CH₃ torsion in 3-ethylthiophene: the A–E splitting

The CH₃ group of 3-ethylthiophene (SMILES CCc1ccsc1), with the dihedral C(also bonded to H and S)–C–C–C near 110°, turns about its C–C bond. In cm⁻¹, on 2π-periodic functions,

H = −5.38 d²/dφ² + V, V = 1159(1 − cos 3φ)/2 + 7(1 − cos 6φ)/2.

V was fitted to MP2/def2-TZVP energies along a relaxed scan, and F = 5.38 comes from the reduced moment of inertia; the rounded numbers define H.

H mixes the waves exp(imφ) only within a class of m modulo 3. Let E_A and E_E be the lowest levels for m ≡ 0 and m ≡ 1, and bound δ = E_E − E_A. All claims are about this model, not about experiment.

Bounds, including derived ones, are rounded outwards (lower ones down, upper ones up). Widths, ratios and the difference of two Ritz values come from the printed numbers.

With c = cos 3φ, V = 586.5 − 579.5c − 7c² ≥ 0. The positive function exp(bc) has local energy Hψ/ψ = V + 48.42(bc − b²(1 − c²)). At b = 2.34 that is 321.3714 − 466.1972c + 258.1286c², least at c = 0.903, so by Barta's inequality both levels are at least 110.87.

In plane waves the diagonal is 5.38m² + 583, and m is coupled to m ± 3 by −289.75 and to m ± 6 by −1.75. For E_E keep the 5 waves m = −5, −2, 1, 4, 7, whose diagonal entries are 717.5, 604.52, 588.38, 669.08, 846.62. The lowest eigenvector of this block is about (0.276, 0.554, 0.629, 0.436, 0.178), and gives E_E ≤ 130.7.

Since V ≥ 0 and E_E ≤ 130.7, on the omitted waves H − E_E is at least the diagonal matrix 5.38m² − 130.7, which is 213.62 at m = −8, 407.3 at m = 10, 520.28 at m = −11 and 778.52 at m = 13, and larger beyond. Eliminating them (a Schur complement) therefore takes at most Σₘ H_am H_mb/(5.38m² − 130.7) from the block, as a matrix in a and b. The corners lose 289.75²/213.62 + 1.75²/520.28 = 393.02 at m = −5 and 289.75²/407.3 + 1.75²/778.52 = 206.13 at m = 7; the off-diagonal entries beside them lose 2.37 and 1.24, and the diagonal loses 0.0143 at m = −2 and 0.00752 at m = 4. With 51.9 subtracted from its diagonal, the lowered block has the positive pivots 272.6, 239.5, 181.4, 147.6, 3.7. So E_E ≥ 51.9.

Keeping more waves of least |m| in each class gives (fewer than 3 do not bound δ, and are left out):

waves | E_A | E_E | δ | width/final δ | time
3 | ≤ 196.0 | ≤ 200.2 | no bound | – | 5 ms
5 | [85.7, 128.6] | [51.9, 130.7] | [−77, 45] | 1.7×10⁷ | 20 ms
7 | [115.5, 117.7] | [114.7, 118.1] | [−3.0, 2.6] | 780000 | 30 ms
9 | [116.528, 116.608] | [116.50, 116.65] | [−0.11, 0.13] | 33000 | 40 ms
11 | [116.5553, 116.5572] | [116.5547, 116.5584] | [−0.0025, 0.0031] | 780 | 60 ms
13 | [116.555786, 116.555812] | [116.555785, 116.555844] | [−2.7×10⁻⁵, 5.8×10⁻⁵] | 12 | 90 ms
15 | [116.55579102, 116.55579126] | [116.55579815, 116.55579875] | [6.89×10⁻⁶, 7.73×10⁻⁶] | 0.12 | 100 ms
17 | [116.5557910638, 116.5557910653] | [116.5557982594, 116.5557982635] | [7.1941×10⁻⁶, 7.1997×10⁻⁶] | 0.00078 | 100 ms
19 | [116.555791064051, 116.555791064057] | [116.555798259970, 116.555798259990] | [7.195913×10⁻⁶, 7.195939×10⁻⁶] | 3.6×10⁻⁶ | 200 ms

With 3 waves the omitted floor, 193.68 at |m| = 6, is not above the rounded upper bound 196, so E_A has no Schur bound. Barta's bound misses E_A by 5.7, or 790000 times δ, and the Schur bound overtakes it with 7 waves. The two levels' brackets separate with 15 waves. The difference of two Ritz values is no bound: with 13 waves it is 3.2×10⁻⁵. For 3-ethylthiophene the splitting is 215.72 to 215.73 kHz, 1.34×10⁻⁶ of the free rotor's value 5.38 cm⁻¹.

Changing one thing at a time:

change | waves | E_A | δ | lower end/7.195913×10⁻⁶
CD₃ (F = 2.74) | 25 | [83.868, 83.869] | [2.324×10⁻⁹, 2.325×10⁻⁹] | 0.000323
CT₃ (F = 1.86) | 29 | [69.346, 69.347] | [5.911×10⁻¹², 5.912×10⁻¹²] | 8.21×10⁻⁷
cos 6φ term dropped | 19 | [115.33, 115.34] | [7.58266×10⁻⁶, 7.58268×10⁻⁶] | 1.05
coefficient 1159 lowered to 990 | 17 | [107.65, 107.66] | [2.799×10⁻⁵, 2.800×10⁻⁵] | 3.89
coefficient 1159 raised to 1300 | 19 | [123.50, 123.51] | [2.478×10⁻⁶, 2.480×10⁻⁶] | 0.344

Without the term in cos 6φ H is Mathieu's operator with q = 1159/48.42 ≈ 23.9364. The deep-well formula 290.52·√(2/π)·q^(3/4)·exp(−4√q) gives 7.949×10⁻⁶, which is 1.05 times the certified 7.58266×10⁻⁶.

Gaps and ratios use the printed bounds unless stated. Intermediate decimals and uncertified values are each rounded from full precision. The final splitting is the row with 19 waves.